Partition function of an Ising spin glass on a random cubic graph

Spins σ = ±1 on sites a to j have H = −ΣJσσ′ over 15 bonds.
J = 1: bd, bg, ch
J = −1: ad, aj, cf, ci, dg, ej, fi
J = 3: ae, bi, fg, hj
J = −3: eh
Bound ln Z at kT = 3.

Bounds are rounded outwards (lower ones down, upper ones up), and the gaps between them come from the printed numbers.

As a trial state, keep only the tree ad, ae, bd, bi, cf, ch, eh, fg, hj. Correlations multiply along it, with t₁ = tanh(1/3) = 0.3215 and t₃ = tanh(1) = 0.7616, so the other bonds' J⟨σσ⟩ are: aj via eh, t₃³; bg via daehcf, −t₁⁴t₃³; ci via headb, −t₁³t₃³; dg via aehcf, t₁³t₃³; ej via h, t₃²; fi via cheadb, t₁⁴t₃³. Gibbs–Bogoliubov adds (t₃² + t₃³)/T to 10 ln 2 + 4 ln cosh(1/3) + 5 ln cosh(1), so ln Z ≥ 9.659. Retuning the tree's correlations gives 9.752, with eh moving most, to −0.92.

If a random tree contains each bond with probability ρ, then H is the mean of tree models with couplings J/ρ, and convexity bounds ln Z from above. With the two trees
ad, aj, bi, cf, dg, ej, fg, fi, hj
ae, bd, bg, bi, ch, ci, eh, fg, hj
equally likely, ln Z ≤ 10 ln 2 + 5 ln cosh(2/3) + ln cosh(2) + 3 ln cosh(1) ≤ 10.596. Weighting all spanning trees by Π|J| makes ρ = |J| times the effective resistance: it runs from 86/281 on ej to 683/843 on bi. The unrounded values give 10.612.

Any n sites can hold Σρ ≤ n − 1, and within that limit the best ρ evens out |J|/ρ. Taking the densest part each time, and then contracting it, gives the bonds among a, e, h, j, with Σ|J| = 11 for three tree bonds; then fg, with Σ|J| = 3 for one tree bond; then bi, with Σ|J| = 3 for one tree bond; then the rest, with Σ|J| = 8 for four tree bonds. So ln Z ≤ 10 ln 2 + 3 ln cosh(11/9) + 2 ln cosh(1) + 4 ln cosh(2/3) ≤ 10.466, whatever the signs.

Splitting Z by the relative signs of some spins merges them into one, which feels the sum of their fields. Each line bounds one branch's ln Z with its own best ρ, after any constant ΣJσσ′/T among the merged spins.
b = d: field −a + 3i; 1/3 + 9 ln 2 + 3 ln cosh(11/9) + 2 ln cosh(1) + 3 ln cosh(5/9) ≤ 9.7171
b = −d: field a + 2g + 3i; −1/3 + 9 ln 2 + 3 ln cosh(11/9) + 3 ln cosh(1) + 2 ln cosh(2/3) ≤ 9.4582
b = d = f: field −a − c + 3g + 2i; 1/3 + 8 ln 2 + 3 ln cosh(11/9) + ln cosh(1) + 3 ln cosh(2/3) ≤ 8.772
b = d = −f: field −a + c − 3g + 4i; 1/3 + 8 ln 2 + ln cosh(4/3) + 3 ln cosh(11/9) + ln cosh(1) + 2 ln cosh(2/3) ≤ 9.272
b = −d = f: field a − c + 5g + 2i; −1/3 + 8 ln 2 + ln cosh(5/3) + 3 ln cosh(11/9) + 3 ln cosh(2/3) ≤ 8.680
b = −d = −f: field a + c − g + 4i; −1/3 + 8 ln 2 + ln cosh(4/3) + 3 ln cosh(11/9) + 2 ln cosh(2/3) + ln cosh(1/3) ≤ 8.226
b = d = f = i: field −a − 2c + 3g; 1 + 7 ln 2 + 3 ln cosh(11/9) + ln cosh(1) + 2 ln cosh(2/3) ≤ 8.538
b = d = f = −i: field −a + 3g; −1/3 + 7 ln 2 + 3 ln cosh(11/9) + ln cosh(1) + 2 ln cosh(1/3) ≤ 6.899
b = d = −f = i: field −a − 3g; 5/3 + 7 ln 2 + 3 ln cosh(11/9) + ln cosh(1) + 2 ln cosh(1/3) ≤ 8.899
b = d = −f = −i: field −a + 2c − 3g; −1 + 7 ln 2 + 3 ln cosh(11/9) + ln cosh(1) + 2 ln cosh(2/3) ≤ 6.538
b = −d = f = i: field a − 2c + 5g; 1/3 + 7 ln 2 + ln cosh(5/3) + 3 ln cosh(11/9) + 2 ln cosh(2/3) ≤ 8.446
b = −d = f = −i: field a + 5g; −1 + 7 ln 2 + ln cosh(5/3) + 3 ln cosh(11/9) + 2 ln cosh(1/3) ≤ 6.807
b = −d = −f = i: field a − g; 1 + 7 ln 2 + 3 ln cosh(11/9) + 3 ln cosh(1/3) ≤ 7.853
b = −d = −f = −i: field a + 2c − g; −5/3 + 7 ln 2 + 3 ln cosh(11/9) + 2 ln cosh(2/3) + ln cosh(1/3) ≤ 5.492
The table sums Z over these branches and those of further splits, giving each its own retuned tree for the lower bound. The spins are picked greedily for the upper bound, in an untimed search. Gaps are relative to ln Z − 10 ln 2, which by enumeration is 2.959.
spins merged | ln Z ≥ | ln Z ≤ | gap | time
bd | 9.786 | 10.290 | 17% | 0.09 s
bdf | 9.834 | 10.193 | 12% | 0.2 s
bdfi | 9.855 | 10.021 | 5.6% | 0.2 s
bdfig | 9.855 | 10.021 | 5.6% | 0.5 s
bdfige | 9.870 | 10.047 | 6.0% | 0.9 s
bdfigeh | 9.886 | 9.932 | 1.6% | 1 s

Of four rings of 3 bonds, bdg and cfi are frustrated; of two rings of 4 bonds, bgfi is frustrated. Enumeration gives the levels −21 (×4), −19 (×8), −17 (×8), −15 (×18), … and ln Z = 9.890. Bethe's choice ρ = 1 gives 9.646, which the bounds already show to be too low. At other temperatures, without branching, ln Z is bounded as follows.
T | tree ≥ | exact | reweighted ≤
12 | 7.10 | 7.13 | 7.19
6 | 7.65 | 7.72 | 7.92
3/2 | 15.71 | 15.97 | 17.69
3/4 | 29.40 | 29.53 | 34.05